Bounds on the addition energy of a nine-site piece of the triangular lattice in the Hubbard model

The sites, with one orbital each, lie on a triangular grid:

   1   2   3
 4   5       6
   7   8   9

The 13 nearest-neighbour bonds are 1–2–3, 4–5, 7–8–9, 1–4, 1–5, 2–5, 3–6, 4–7, 5–7, 5–8 and 6–9. The Hamiltonian is H = −t Σ hᵢⱼ + U Σ nᵢ↑nᵢ↓, where hᵢⱼ = Σσ (c†ᵢσ cⱼσ + h.c.) hops along a bond. Here t = 1 and U = 8, so energies are in units of t.

E(N) is the lowest energy of this finite lattice model with N electrons and any spin. We bound Δ = E(6) + E(4) − 2E(5).

Bounds are rounded outwards (lower ones down, upper ones up). Differences and percentages come from the printed numbers.

The one-electron levels are −3.2954, −1.5797, −1.4142, −0.0912, 0, 1.2586, 1.4142, 1.5548 and 2.1529, so five free electrons leave an open shell, with one in the orbital at −1.4142. Site by site, the frontier orbital is (0.35, 0.50, 0.35, 0, 0, 0, −0.35, −0.50, −0.35) at −1.4142.

energy | N = 4 | N = 5 | N = 6 | second difference
free electrons | −9.7502 | −11.1644 | −12.5786 | 0.0000
least interaction energy | 0 | 0 | 0 | 0
best determinant found (upper bounds) | −7.510 | −7.151 | −6.581 | 0.211
Lanczos vector (upper bounds) | −8.356 | −8.671 | −8.564 | 0.422

The Lanczos vectors have spins 1, 1/2 and 0. To prove Δ > 0, lower bounds on E(4) and E(6) must add up to more than 2×(−8.671) = −17.342. For each N we minimize ⟨H⟩ over moments for which ⟨A†B⟩ is a positive semidefinite matrix and ⟨A†(Σnᵢ − N)⟩ = 0, averaging over the symmetry (1↔7, 2↔8, 3↔9), and verify the dual solution in interval arithmetic. For N = 5 every multiplet has a member with total Sᶻ = ½, so that is fixed too. Rung 0 draws A and B from 1, cᵢσ, nᵢ, nᵢ↑nᵢ↓, cᵢ↑cᵢ↓ and the spins Sᵢ, and each later rung adds a family, all together with adjoints, spin-rotated images and i ↔ j.

rung | added | most moments | seconds | E(4) ≥ | E(5) ≥ | E(6) ≥ | Δ ≥ | Δ ≤
0 | – | 282 | 0.1 | −9.751 | −11.165 | −12.579 | −4.988 | 5.410
1 | nᵢ↓cᵢ↑ on the 9 sites | 402 | 0.1 | −9.123 | −9.744 | −9.819 | −1.600 | 2.568
2 | Sᶻᵢcⱼ↑ + S⁻ᵢcⱼ↓ on the 13 bonds | 1086 | 1 | −8.665 | −9.139 | −9.024 | −0.347 | 1.358
3 | Sᶻᵢcₖ↑ + S⁻ᵢcₖ↓ on the 13 pairs i, k two bonds apart | 2338 | 6.2 | −8.524 | −9.024 | −8.876 | −0.058 | 1.128
4 | Sᶻᵢ(nⱼ↓ − ½)cⱼ↑ + S⁻ᵢ(nⱼ↑ − ½)cⱼ↓ on the 13 bonds | 3830 | 21 | −8.477 | −8.911 | −8.793 | 0.072 | 0.902

Rung 4 is the first to prove Δ > 0. By the last, five electrons are favoured over both 4 and 6 for every chemical potential between −8.671 + 8.477 = −0.194 and −8.793 + 8.671 = −0.122. The last brackets on the three energies are 0.121, 0.240 and 0.229 wide, which makes that on Δ 0.830 wide, or 197% of the trial states' |Δ|.

Rung 3 gives these bounds when it is told less about the sector.

rung 3 with | E(4) ≥ | E(5) ≥ | E(6) ≥ | Δ ≥ | Δ ≤
no condition on Sᶻ | −8.524 | −9.083 | −8.876 | −0.058 | 1.246
only ⟨Σnᵢ⟩ = N | −8.527 | −9.085 | −8.877 | −0.062 | 1.250

These are some of the last rung's uncertified moments, with the symmetry-averaged trial states' in brackets.

moment | N = 4 | N = 5 | N = 6
⟨n₁⟩ | 0.415 (0.414) | 0.520 (0.497) | 0.652 (0.649)
⟨n₂⟩ | 0.451 (0.451) | 0.572 (0.549) | 0.697 (0.698)
⟨n₃⟩ | 0.455 (0.449) | 0.594 (0.609) | 0.711 (0.720)
⟨n₄⟩ | 0.406 (0.409) | 0.490 (0.497) | 0.575 (0.545)
⟨n₅⟩ | 0.514 (0.529) | 0.550 (0.563) | 0.595 (0.601)
⟨n₆⟩ | 0.439 (0.434) | 0.587 (0.630) | 0.711 (0.722)
Σ⟨nᵢ↑nᵢ↓⟩ | 0.062 (0.070) | 0.110 (0.128) | 0.187 (0.205)

Around other electron numbers, rung 3 gives:

N | E(N) ≥ | E(N) ≤ | Δ ≥ | trial Δ | Δ ≤
2 | −5.900 | −5.888 | – | – | –
3 | −7.372 | −7.323 | 0.222 | 0.402 | 0.500
4 | −8.524 | −8.356 | 0.316 | 0.718 | 1.054
5 | −9.024 | −8.671 | −0.058 | 0.422 | 1.128
6 | −8.876 | −8.564 | 0.209 | 1.083 | 1.707
7 | −7.895 | −7.374 | −0.596 | 0.122 | 1.164
8 | −6.468 | −6.062 | 0.508 | 1.353 | 2.165
9 | −3.721 | −3.397 | – | – | –